Enclosing the natural occupation numbers of bismuthine

Bismuthine, BiH₃, has three equal bonds from Bi, spaced evenly about the z axis at the polar angle ∠HBiz, one of them in the yz plane. It has Bi–H = 1.81 Å and ∠HBiz = 55°. Ĥ is the Coulomb Hamiltonian of 8 electrons (18 more are frozen) in 8 orbitals: 4a₁² 4e⁴ 5a₁² of Hartree–Fock (RHF) in def2-TZVP (whose core potential replaces a further 60 electrons, not counted in the labels), and the span of their 4 most occupied MP2 natural virtuals. Its rounded integrals define a finite-basis problem, not the continuum one. Energies are in mEh, with totals counted from E(RHF) = −215.263 Eh. The Fock levels are 4a₁ −776, 4e −435, 5a₁ −367, 5e 230, 6a₁ 355 and 7a₁ 456. Percentages are uncertified weights of vectors in excitations i → a of the RHF determinant (only the largest are listed).

ψ is the lowest of 924 ¹A′ states (in Cs), and n₁ ≥ … ≥ n₈ are the eigenvalues of its spin-summed one-electron density matrix. Given sharp floors L under its energy and β under the next level, bound them from the energies E and occupations of trial states φ: the normalized Møller–Plesset wavefunctions through a given order. Bounds are rounded outwards. Widths are taken from the printed bounds; other table entries, intermediate steps and diagnostics use unrounded values.

As an exception, sums of occupations come from their rounded bounds. The margin (±) from Weyl's inequality is rounded up.

The second ¹A′ level (74% 5a₁ → 5e), rounded down, is β = 291. A verified Cholesky factorization of Ĥ − β plus a rank-one term proves that only ψ lies below it (this step needs the whole matrix, and is not timed below). A converged Temple bound gives L ≈ −61.2262. By Eckart, the angle between φ and ψ has sin²θ ≤ (E − L)/(β − L). Half of any orbital's occupation is a probability, sin²α, and no measurement separates two states by more than their angle, so α moves by at most θ. By min–max this holds for each n_k.

Order 2 lies 1.7007 above L, so θ ≤ arcsin √(1.7007/352.226) ≈ 0.06955. Its n₅ = 0.0321 has α = 0.1271, so ψ's lies between 2 sin²(0.1271 − θ) and 2 sin²(0.1271 + θ), in [0.006, 0.077]. Its n₄ = 1.9684 has α = 1.4448, so ψ's lies between 2 sin²(1.4448 − θ) and 2 sin²(1.4448 + θ), in [1.924, 1.994]. Weyl's inequality with the trace distance gives only n₅ = 0.0321 ± 0.139, which does not even prove it positive. The last column divides by the uncertified true n₅ = 0.0439.
φ | dimension | ms to find φ | E − L | θ ≤ | true θ (uncertified) | n₄ of φ | of ψ | n₅ of φ | of ψ | width/n₅
RHF | 1 | <0.1 | 61.2 | 0.431 | 0.26 | 2 | [1.652, 2] | 0 | [0, 0.348] | 7.9
order 1 | 87 | 0.8 | 8.71 | 0.158 | 0.10 | 1.9814 | [1.873, 2] | 0.0182 | [0, 0.126] | 2.9
order 2 | 625 | 1 | 1.70 | 0.0696 | 0.046 | 1.9684 | [1.924, 1.994] | 0.0321 | [0.006, 0.077] | 1.6
order 3 | 913 | 2 | 0.363 | 0.0322 | 0.021 | 1.9625 | [1.943, 1.978] | 0.0387 | [0.023, 0.059] | 0.82
order 4 | 924 | 3 | 0.0802 | 0.0151 | 0.0098 | 1.9598 | [1.950, 1.968] | 0.0417 | [0.033, 0.051] | 0.41
order 6 | 924 | 4 | 0.00399 | 0.00337 | 0.0021 | 1.9581 | [1.9561, 1.9601] | 0.0435 | [0.0415, 0.0456] | 0.093
order 8 | 924 | 5 | 0.000195 | 0.000745 | 0.00046 | 1.9578 | [1.95733, 1.95820] | 0.0438 | [0.04339, 0.04427] | 0.020

With order 8's θ ≤ 0.000745:
occupation | φ's natural orbital | in φ | α | in ψ
n₁ | 98% 4a₁ | 1.99404 | 1.51619 | [1.99387, 1.99421]
n₂, n₃ | 100% 4e | 1.95934 | 1.42773 | [1.95892, 1.95977]
n₄ | 98% 5a₁ | 1.95777 | 1.42496 | [1.95733, 1.95820]
n₅, n₆ | 100% 5e | 0.04383 | 0.14858 | [0.04339, 0.04427]
n₇ | 100% 6a₁ | 0.03399 | 0.13073 | [0.03360, 0.03438]
n₈ | 100% 7a₁ | 0.00786 | 0.06275 | [0.00767, 0.00806]

The weak occupations, from n₅ on, add up to [0.1280, 0.1310], while 8 less the others gives [0.1280, 0.1310]. Between 0.02 and 1.98, a common rule for choosing active orbitals, lie n₂ to n₇, and provably no others. Lowering L by 0.1 would widen n₅ to [0.034, 0.055], by 1 to [0.018, 0.081] and by 10 to [0, 0.193].

Varying Bi–H, with new orbitals, order 8 gives:
Bi–H | E − L | β − L | θ ≤ | n₄ of φ | of ψ | n₅ of φ | of ψ
1.60 Å | 3.99×10⁻⁵ | 404 | 0.000315 | 1.9692 (5a₁) | [1.96908, 1.96940] | 0.0317 (5e) | [0.03149, 0.03182]
1.81 Å | 0.000195 | 352 | 0.000745 | 1.9578 (5a₁) | [1.95733, 1.95820] | 0.0438 (5e) | [0.04339, 0.04427]
2.10 Å | 0.00136 | 279 | 0.00221 | 1.9300 (5a₁) | [1.9283, 1.9317] | 0.0717 (5e) | [0.0700, 0.0734]
2.40 Å | 0.00926 | 204 | 0.00674 | 1.8800 (4e) | [1.873, 1.887] | 0.1213 (5e) | [0.114, 0.128]
2.90 Å | 0.174 | 110 | 0.0398 | 1.7283 (4e) | [1.671, 1.781] | 0.2728 (5e) | [0.220, 0.330]

So n₅ rises at each step from 1.60 Å to 2.90 Å.